The saturation field of a Heisenberg magnet on a strip of four triangles

Site i has spin sᵢ and spin vector Sᵢ (ħ = 1). When −BΣᵢ Sᵢᶻ is added, the fully polarized state is a ground state exactly when B ≥ B*. Enclose B* for
  (a) H = S₁·S₂ + S₁·S₃ + S₂·S₃ + 3S₂·S₄ + 3S₃·S₄ + 3S₃·S₅ + S₄·S₅ + S₄·S₆ + S₅·S₆, with all spins 1/2
  (b) H = S₁·S₂ + S₁·S₃ + S₂·S₃ + 2S₂·S₄ + S₃·S₄ + 2S₃·S₅ + S₄·S₅ + 2S₄·S₆ + 2S₅·S₆, with spin 1/2 on sites 1 and 6; 1 on sites 2, 3, 4 and 5
  (c) H = S₁·S₂ + S₁·S₃ + S₂·S₃ + S₂·S₄ + S₃·S₄ + S₃·S₅ + S₄·S₅ + S₄·S₆ + S₅·S₆, with all spins 1/2
  (d) H = S₁·S₂ + S₁·S₃ + S₂·S₃ + S₂·S₄ + S₃·S₄ + S₃·S₅ + S₄·S₅ + S₄·S₆ + S₅·S₆, with all spins 1

Bounds are rounded outwards (lower ones down, upper ones up). Percentages come from the rounded numbers as printed.

(a) Put nᵢ = sᵢ − Sᵢᶻ ≥ 0 and let J be the couplings. Counted from the polarized state, the energy is Σ Jnᵢnⱼ + Σ (B − Σⱼ Jsⱼ)nᵢ plus the transverse exchange. With |A|² = A†A, that exchange is the cross part of W/2, where
  W = (1/10)|10S₁⁺ + S₂⁺ + S₃⁺|² + (1/10)|S₄⁺ + S₅⁺ + 10S₆⁺|² + (3/230)|23S₂⁺ + 3S₃⁺ + 10S₄⁺|² + (3/230)|10S₃⁺ + 3S₄⁺ + 23S₅⁺|² + (3/437)|19S₃⁺ + 17S₄⁺|² + (216/437)|S₄⁺|².
The rest of W is Σ κᵢSᵢ⁻Sᵢ⁺, and Sᵢ⁻Sᵢ⁺ = nᵢ(2sᵢ + 1 − nᵢ) ≤ 2sᵢnᵢ. Both W and Σ Jnᵢnⱼ are nonnegative and can be dropped. So no number of flips lowers the energy once B ≥ Σⱼ Jsⱼ + κᵢsᵢ at every site:
site | Σⱼ Jsⱼ | κᵢ | field
1 | 1 | 10 | 6
2 | 5/2 | 1/10 + 69/10 = 7 | 6
3 | 4 | 1/10 + 27/230 + 30/23 + 57/23 = 4 | 6
4 | 4 | 1/10 + 30/23 + 27/230 + 867/437 + 216/437 = 4 | 6
5 | 5/2 | 1/10 + 69/10 = 7 | 6
6 | 1 | 10 | 6
So B* ≤ 6.

One magnon, made by Σ uᵢSᵢ⁻, lowers the energy if B < Σ Jsᵢsⱼ(uᵢ − uⱼ)²/Σ sᵢuᵢ². With u = (−1, 2, 6, −6, −2, 1),
  B* ≥ [(1/2)·3² + (1/2)·7² + (1/2)·4² + (3/2)·8² + (3/4)·12²]/[1² + 2² + 6²] = 241/41 ≥ 5.8780.

Hence 5.8780 ≤ B* ≤ 6, a gap of 2.1% of the lower bound. Numerically (uncertified) B* ≈ 5.8829, so the upper bound has 96% of the slack.

(b) Now
  W = (2/3)|S₄⁺ + S₅⁺ + 3S₆⁺|² + (1/21)|6S₃⁺ + S₄⁺ + 7S₅⁺|² + (1/63)|14S₂⁺ + 5S₃⁺ + 9S₄⁺|² + (1/126)|18S₁⁺ + 7S₂⁺ − 2S₃⁺|² + (1/70)|18S₁⁺ + 5S₃⁺|² + (14/5)|S₁⁺|².
It is enough that B reach these fields:
site | Σⱼ Jsⱼ | κᵢ | field
1 | 2 | 18/7 + 162/35 + 14/5 = 10 | 7
2 | 7/2 | 28/9 + 7/18 = 7/2 | 7
3 | 9/2 | 12/7 + 25/63 + 2/63 + 5/14 = 5/2 | 7
4 | 5 | 2/3 + 1/21 + 9/7 = 2 | 7
5 | 4 | 2/3 + 7/3 = 3 | 7
6 | 4 | 6 | 7
So B* ≤ 7.

With u = (1, −2, −2, 4, 1, −3),
  B* ≥ [4·3² + 3·6² + 7² + 4²]/[(3/2)·1² + 2·2² + 4² + (1/2)·3²] = 209/30 ≥ 6.9666.

Hence 6.9666 ≤ B* ≤ 7, a gap of 0.48% of the lower bound. Numerically B* ≈ 6.9819, so the upper bound has 54% of the slack.

(c) Now
  W = (1/14)|7S₁⁺ + 2S₂⁺ + 2S₃⁺|² + (1/14)|2S₄⁺ + 2S₅⁺ + 7S₆⁺|² + (1/434)|31S₂⁺ + 10S₃⁺ + 14S₄⁺|² + (1/434)|14S₃⁺ + 10S₄⁺ + 31S₅⁺|² + (11/186)|3S₃⁺ + 2S₄⁺|² + (55/186)|S₄⁺|².
It is enough that B reach these fields:
site | Σⱼ Jsⱼ | κᵢ | field
1 | 1 | 7/2 | 11/4
2 | 3/2 | 2/7 + 31/14 = 5/2 | 11/4
3 | 2 | 2/7 + 50/217 + 14/31 + 33/62 = 3/2 | 11/4
4 | 2 | 2/7 + 14/31 + 50/217 + 22/93 + 55/186 = 3/2 | 11/4
5 | 3/2 | 2/7 + 31/14 = 5/2 | 11/4
6 | 1 | 7/2 | 11/4
So B* ≤ 11/4.

With u = (−2, 1, 5, −5, −1, 2),
  B* ≥ [(1/2)·3² + (1/2)·7² + (1/2)·4² + (1/2)·6² + (1/4)·10²]/[2² + 1² + 5²] = 8/3 ≥ 2.6666.

Hence 2.6666 ≤ B* ≤ 2.75, a gap of 3.1% of the lower bound. Numerically B* ≈ 2.6715, so the upper bound has 94% of the slack.

(d) Now
  W = (1/14)|7S₁⁺ + 2S₂⁺ + 2S₃⁺|² + (1/14)|2S₄⁺ + 2S₅⁺ + 7S₆⁺|² + (1/434)|31S₂⁺ + 10S₃⁺ + 14S₄⁺|² + (1/434)|14S₃⁺ + 10S₄⁺ + 31S₅⁺|² + (11/186)|3S₃⁺ + 2S₄⁺|² + (55/186)|S₄⁺|².
It is enough that B reach these fields:
site | Σⱼ Jsⱼ | κᵢ | field
1 | 2 | 7/2 | 11/2
2 | 3 | 2/7 + 31/14 = 5/2 | 11/2
3 | 4 | 2/7 + 50/217 + 14/31 + 33/62 = 3/2 | 11/2
4 | 4 | 2/7 + 14/31 + 50/217 + 22/93 + 55/186 = 3/2 | 11/2
5 | 3 | 2/7 + 31/14 = 5/2 | 11/2
6 | 2 | 7/2 | 11/2
So B* ≤ 11/2.

With u = (−2, 1, 5, −5, −1, 2),
  B* ≥ [2·3² + 2·7² + 2·4² + 2·6² + 10²]/[2·2² + 2·1² + 2·5²] = 16/3 ≥ 5.3333.

Hence 5.3333 ≤ B* ≤ 5.5, a gap of 3.1% of the lower bound. Numerically B* ≈ 5.3429, so the upper bound has 94% of the slack.